Grand potential of free fermions on a two-dimensional net with coordination 3 and 4 at T = 1/2

The infinite net has sites A, B and C in each cell (r₁,r₂). The bonds are A–A(0,1), A–B, B–C, B–C(−1,0), B–C(0,−1) and their translates, where a bare letter means cell 0. Spinless fermions hop with the one-particle matrix h, whose elements are −1 on every bond, with site energies −1 on A, B and 1 on C measured from the chemical potential. With Boltzmann's constant 1, bound W = −1/6 − T ln 2 − Ω, where Ω is the grand potential per site.

Bounds are rounded outwards (lower ones down, upper ones up), and the gaps between them come from the printed numbers.

Over h's eigenvalues ε, Ω = ⟨ε⟩/2 − T⟨ln 2cosh(ε/2T)⟩. So W is the mean of g(x) = (1/2) ln cosh(√x) over the spectrum of x = h². As a sum of T ln(1 + x/ν²) over Matsubara frequencies ν, g has derivatives of alternating sign. The absolute entries of h map the site weights (5, 7, 6) to (22, 30, 27), at most 9/2 times as much, so x ≤ 81/4.

Summing the squares in a row of hᵏ gives the diagonal of h²ᵏ.
At A, h²: 4×1² = 4; h⁴: 4² + 3×2² + 7×1² = 35; h⁶: 10² + 9² + 2×8² + 2×4² + 2×3² + 2×2² + 13×1² = 380; h⁸: 35² + 2×25² + 24² + 2×16² + 2×13² + 2×12² + 10² + 2×5² + 6×4² + 4×3² + 2² + 20×1² = 4495.
At B, h²: 5×1² = 5; h⁴: 5² + 2² + 8×1² = 37; h⁶: 9² + 4×7² + 2×4² + 5×2² + 16×1² = 345; h⁸: 37² + 24² + 4×16² + 4×12² + 2×5² + 6×3² + 9×2² + 14×1² = 3699.
At C, h²: 4×1² = 4; h⁴: 4² + 9×1² = 25; h⁶: 3×7² + 4² + 5×2² + 17×1² = 200; h⁸: 25² + 2×12² + 6×11² + 10² + 4×4² + 2×3² + 8×2² + 18×1² = 1871.

For k = 0, 1, …, the moments mₖ = ⟨xᵏ⟩ begin 1, 13/3, 97/3, 925/3, 3355, 118253/3, 1459105/3, 18626761/3. The means of (81/4 − x)xᵏ begin 191/12, 665/12, 4157/12, 11555/4, 342253/12, 3742073/12.

A Gauss, Radau or Lobatto rule replaces the spectrum by a few weighted nodes with the same moments up to order K, fixing none, one or both ends of x's range as nodes. The others are the roots of a polynomial that is orthogonal under the weight which vanishes at those ends. The rule integrates a Hermite interpolant of g, whose remainder has one sign, so rules with a node at 0 give lower bounds and the others upper bounds.
K = 1: Lobatto gives (191/243) g(0) + (52/243) g(81/4), so W ≥ 0.407.
   Gauss gives g(13/3), so W ≤ 0.702.
K = 2: Radau gives (122/291) g(0) + (169/291) g(97/13), so W ≥ 0.593.
   Radau gives 0.9492 g(665/191) + 0.05079 g(81/4) ≈ 0.568 + 0.097, so W ≤ 0.665.
K = 3: Lobatto gives 0.3482 g(0) + 0.6333 g(4157/665) + 0.01850 g(81/4) ≈ 0 + 0.574 + 0.035, so W ≥ 0.609.
   Gauss, from the roots of 61x² − 757x + 1308, gives 0.7266 g(2.075) + 0.2734 g(10.34) ≈ 0.2913 + 0.3450, so W ≤ 0.637.
K = 4: Radau, from the roots of 327x² − 5140x + 15085, gives 0.2244 g(0) + 0.61067 g(3.905) + 0.16495 g(11.814) ≈ 0 + 0.3975 + 0.2264, so W ≥ 0.6239.
   Radau, from the roots of 175881x² − 1928305x + 2885788, gives 0.664502 g(1.78820) + 0.3295 g(9.175) + 0.006024 g(81/4) ≈ 0.2362 + 0.3852 + 0.0115, so W ≤ 0.6329.
K = 5: Lobatto, from the roots of 721447x² − 10436980x + 27635437, gives 0.1991 g(0) + 0.59805 g(3.4896) + 0.200794 g(10.9772) + 0.002086 g(81/4) ≈ 0 + 0.35837 + 0.26318 + 0.00397, so W ≥ 0.6255.
   Gauss, from the roots of 5077x³ − 100516x² + 491247x − 444128, gives 0.48706 g(1.1658) + 0.4042 g(5.888) + 0.1087177 g(12.74481) ≈ 0.12074 + 0.35189 + 0.15642, so W ≤ 0.6291.

Gaps are relative to the last row's midpoint, W ≈ 0.628, and some odd K are skipped.
K | W ≥ | W ≤ | gap/W
6 | 0.6271 | 0.6286 | 0.24%
7 | 0.62733 | 0.62790 | 0.091%
8 | 0.62758 | 0.62782 | 0.038%
10 | 0.627672 | 0.627711 | 0.0062%
12 | 0.6276852 | 0.6276923 | 0.0011%
14 | 0.6276873 | 0.6276887 | 0.00022%
15 | 0.62768751 | 0.62768805 | 8.6×10⁻⁵%
These rules and 20 exact moments took 0.1 s. The high-temperature series begins 13/12 − 97/72 + 185/54 − 11407/1008 ≈ −8.154, with growing terms. At K = 8, knowing only x ≤ 81/2 gives W ≤ 0.62786, and having no ceiling W ≤ 0.62790, which multiply the gap by 1.2 and 1.3.

The derivatives of ½√x tanh(√x/2T) and of √x alternate too. At K = 15, the first gives the energy −1.0454454 ≤ ⟨H − μN⟩ ≤ −1.0454389 per site, hence for the entropy s = (⟨H − μN⟩ − Ω)/T, 0.190964 ≤ s ≤ 0.190979. The second gives −1.1025 ≤ Ω ≤ −1.0964 at T = 0.